Is there a gap in a qubit chain with the moves 001 ↔ 100 and 011 ↔ 110?

Each site of an infinite chain has the states |0⟩, |1⟩, and H = Σhᵢ, where hᵢ acts on 3 consecutive sites as P₁ + P₂, with orthogonal projectors on
P₁: |001⟩ − 3|100⟩
P₂: 2|011⟩ − |110⟩
Bound Δ, the infimum of the positive spectrum over all finite defects and domain walls between zero-energy states.

All bounds are rounded outwards (lower ones down, upper ones up). The percentage width comes from the printed bounds, as does the percentage after “at least”, which is rounded down.

The moves conserve the count N(1). Up to period 3, the repeating patterns on which no term acts are 0, 1 and 01.

Upper bounds. H maps a finite defect in such patterns only to other shapes and positions of it, and any positive level among these is at least Δ (z is the Bloch phase per step, tried at ±1). A search of hundreds of defects for low levels gave these examples:
- …000 1 000… only hops, in steps of 2. On it 10H = 10 − 3z − 3z⁻¹. At z = 1 this is 2/5.
- …111 0 111… only hops, in steps of 2. On it 5H = 5 − 2z − 2z⁻¹. At z = 1 this is 1/5.

On 4 sites, h₁+h₂ splits the strings on which it acts into connected classes:
0001 0100 (and 3 more with this spectrum): [[1,−3], [−3,9]]/10, eigenvalues 0, 1
0011 0110 1001 1100: [[9,−4,−3,0], [−4,10,0,−4], [−3,0,10,−3], [0,−4,−3,11]]/10, characteristic polynomial (x − 1)²(100x² − 200x + 49), eigenvalues (10 − √51)/10, 1 (×2), (10 + √51)/10

On 5 sites, h₁+h₂+h₃ has these classes:
00001 00100 10000 (and 1 more with this spectrum): [[1,−3,0], [−3,10,−3], [0,−3,9]]/10, eigenvalues 0, 7/10, 13/10
00010 01000 (and 1 more with this spectrum): [[1,−3], [−3,9]]/10, eigenvalues 0, 1
00011 00110 01001 01100 10010 11000: [[9,−4,−3,0,0,0], [−4,11,0,−4,−3,0], [−3,0,10,−3,0,0], [0,−4,−3,19,0,−4], [0,−3,0,0,10,−3], [0,0,0,−4,−3,11]]/10, characteristic polynomial (10x − 7)(x − 1)(10x − 13)(100x³ − 400x² + 433x − 98), eigenvalues 0.306, 7/10, 1, 13/10, …
00111 01101 10011 10110 11001 11100: [[9,−4,−3,0,0,0], [−4,10,0,0,−4,0], [−3,0,18,−4,−3,0], [0,0,−4,10,0,−4], [0,−4,−3,0,12,−3], [0,0,0,−4,−3,11]]/10, characteristic polynomial (5x − 3)(x − 1)(5x − 7)(50x³ − 200x² + 220x − 49), eigenvalues 0.297, 3/5, 1, 7/5, …
01011 01110 11010 (and 1 more with this spectrum): [[4,−2,0], [−2,5,−2], [0,−2,1]]/5, eigenvalues 0, 3/5, 7/5

A short certificate, checked exactly, is M = 0.15{h₁,h₂} + 0.6{h₂,h₃} + 0.25{h₃,h₄} + 0.51{h₁,h₃} + 0.49{h₂,h₄} + {h₁,h₄} + ΣᵢΣ_P aᵢ(P) Pᵢ ≥ 0, where h = ΣP:
projector | a₁, a₂, a₃, a₄ | 1 − Σa
P₁ | 0.1, 0.25, 0.35, 0.2 | 0.1
P₂ | 0.17, 0.3, 0.29, 0.14 | 0.1
The anticommutators have total weight 1 at each distance up to 3, as in H², and farther terms commute and have products ≥ 0. So the translates of M add up to at most H² − 0.1H, and Δ ≥ 0.1.

Lower bounds. Let εₘ be the least nonzero level of m consecutive terms with open ends. Terms more than 2 apart commute, so their products are ≥ 0, and ‖h‖ ≤ 1. Squaring the block and adding its translates, as Knabe did, then gives Δ ≥ (mεₘ − 2²)/(m − 2), which no length below makes positive. More flexibly, a semidefinite program makes Σᵢⱼhᵢhⱼ/(m − |i − j|) − γΣhᵢ/m + Y⊗1 − 1⊗Y ≥ 0 on the block, where Y acts on the excited states of m − 1 terms, within each class of strings that they connect. Over all translates Y cancels and only distant products are missing, so H² ≥ γH and Δ ≥ γ.
m | largest matrix | εₘ ≥ | in the class of | unknowns in Y | γ | seconds
3 | 6 | 0.2969 | 00111 | 14 | 0.199999 | 0.03
4 | 9 | 0.2837 | 001011 | – | not run | <0.01
5 | 18 | 0.2837 | 0010111 | – | not run | 0.01
6 | 36 | 0.2616 | 00101011 | – | not run | 0.02
7 | 60 | 0.2614 | 001010111 | – | not run | 0.04
8 | 100 | 0.2470 | 0010101011 | – | not run | 0.08
9 | 200 | 0.2469 | 00101010111 | – | not run | 0.2

What mattered at m = 3. Each version of that inequality is limited by a worst block state (uncertified), whose products at distance 0, 1, … add up to about the best γ, in units of its energy. With Y = 0 it has 50, ≈0, 50% of its energy on successive terms (averaged over degenerate states), whereas Y forces equal shares.
version | % of its energy in the leading parts of h | products by distance | γ
Y = 0 | P₂: 100 | 1.000, ≈0, −1.200 | none
full | P₂: 100 | 1.000, ≈0, −0.800 | 0.199999

So 0.199999 ≤ Δ ≤ 1/5, a width of under 0.001% of the upper bound. The level ε₉ exceeds Δ by at least 23%.